Lower bounds from spin-reflection positivity for a 16-site piece of the square lattice in the attractive Hubbard model

The sites, with one orbital each, lie on a square grid:

     1
     2   3   4
 5   6   7   8   9
10  11  12  13  14
        15  16

The 22 nearest-neighbour bonds are 1–2–3–4, 5–6–7–8–9, 10–11–12–13–14, 15–16, 2–6, 3–7, 4–8, 5–10, 6–11, 7–12, 8–13, 9–14, 12–15 and 13–16. The Hamiltonian is H = −Σ tᵢⱼhᵢⱼ + U Σ nᵢ↑nᵢ↓, where hᵢⱼ = Σσ (c†ᵢσ cⱼσ + h.c.) hops along a bond. The hopping tᵢⱼ is −0.3 on the diagonals 1–3, 2–5, 2–7, 3–6, 3–8, 4–7, 4–9, 5–11, 6–10, 6–12, 7–11, 7–13, 8–12, 8–14, 9–13, 11–15, 12–16, 13–15 and 14–16, and 1 on the other bonds, with U = −8.

E(N) is the lowest energy of this finite lattice model with N electrons. We certify E(4) and its even neighbours.

Bounds are rounded outwards (lower ones down, upper ones up), unless marked ≈. Differences and percentages come from the printed numbers.

Every multiplet of 4 electrons has a state with two of each spin. Its amplitudes form a 120×120 matrix W, indexed by the up and down occupations a and b. H acts as L(W) = TW + WT + D∘W, where T is the one-body operator for two spinless fermions, ∘ multiplies entries and D(a, b) = −8a·b. So D is minus a Gram matrix.

Replacing a Hermitian W by |W| can't raise that term and changes no other, so some lowest state has W₀ ⪰ 0 (Lieb). If W ≻ 0 and L(W) ⪰ eW, then E(4) tr(W₀W) = tr(W₀L(W)) ≥ e tr(W₀W). This matrix form of Barta's bound needs only 120×120 factorizations for 14,400 amplitudes. The one-electron levels are −2.391, −1.903, −1.703, −1.442, −1.192, −0.952, −0.901, −0.481, −0.317, −0.019, 0.314, 0.994, 1.309, 2.139, 2.628 and 3.918. W = 1 has L(W) = 2T − 16, so the lowest two give e ≈ 2×(−4.294) − 16 = −24.588. The best determinant found gives −17.85412 and a converged Lanczos vector −18.55199. Errors below are measured from the latter, as shares of the correlation energy between the two, 0.69787.

The matrix exp(−βT) is a number-projected BCS state, and multiplying its entries by exp(−gD), a Gutzwiller factor, keeps it positive. With tr W² = 1 and δ = 10⁻⁷ added to the diagonal, the largest e and the Rayleigh quotient bracket E(4) (a dash is below −100):

β | g = 0 | g = 0.05 | g = 0.1 | g = 0.2 | g = 0.3
0.1 | [−21.8, −17.57] | [−22.6, −17.1] | [−23.2, −16.8] | [−24.0, −16.4] | [−24.3, −16.1]
0.2 | [−20.2, −18.11] | [−21.0, −17.83] | [−22.0, −17.4] | [−23.3, −16.7] | [−24.0, −16.3]
0.3 | [−37, −18.05] | [−19.8, −18.14] | [−21.0, −17.79] | [−22.7, −16.9] | [−23.7, −16.4]
0.5 | [–, −17.2] | [−24.5, −18.18] | [−19.50, −18.18] | [−21.8, −17.3] | [−23.2, −16.6]
1 | [–, −15.2] | [−36, −17.2] | [−22.1, −18.15] | [−20.4, −17.78] | [−22.2, −16.9]
2 | [–, −13.2] | [−44, −15.5] | [−27.5, −17.2] | [−21.9, −17.85] | [−21.7, −17.1]

The best lower bound here, at β = 0.5 and g = 0.1, errs by 136%, and the best upper bound, at the same point, by 53%. Lanczos vectors grown from W = 1 needn't be positive, so δ is tuned for their lower bounds.

steps | least eigenvalue of W | δ | E(4) ≥ | error | E(4) ≤ | error
4 | 0.01 | 0.03 | −19.60 | 150% | −18.214 | 48%
8 | −0.02 | 0.1 | −20.69 | 306% | −18.475 | 11%
12 | −0.004 | 0.03 | −20.48 | 276% | −18.540 | 1.7%
16 | 0.002 | 0.003 | −19.16 | 87% | −18.5501 | 0.27%
24 | 0.002 | 0.001 | −18.80 | 36% | −18.55185 | 0.020%
32 | 0.002 | 10⁻⁴ | −18.578 | 3.7% | −18.55198 | 0.0014%

After 127 Lanczos steps, W's eigenvalues begin 0.454, 0.338, 0.305, 0.261 and 0.248. With δ = 10⁻⁷ it proves −18.55202 ≤ E(4) ≤ −18.55199, in 0.1 s. Other sectors go the same way.

N | size of W | free electrons | E(N) ≥ | E(N) ≤ | E(N) − E(N − 2)
2 | 16 | −4.782 | −9.3609 | −9.3608 | –
4 | 120 | −8.588 | −18.5521 | −18.5519 | [−9.1913, −9.1910]
6 | 560 | −11.994 | −27.5827 | −27.5826 | [−9.0308, −9.0305]

So at N = 4 the next pair costs 0.1602 to 0.1608 more than the last, against 0.400 for free electrons.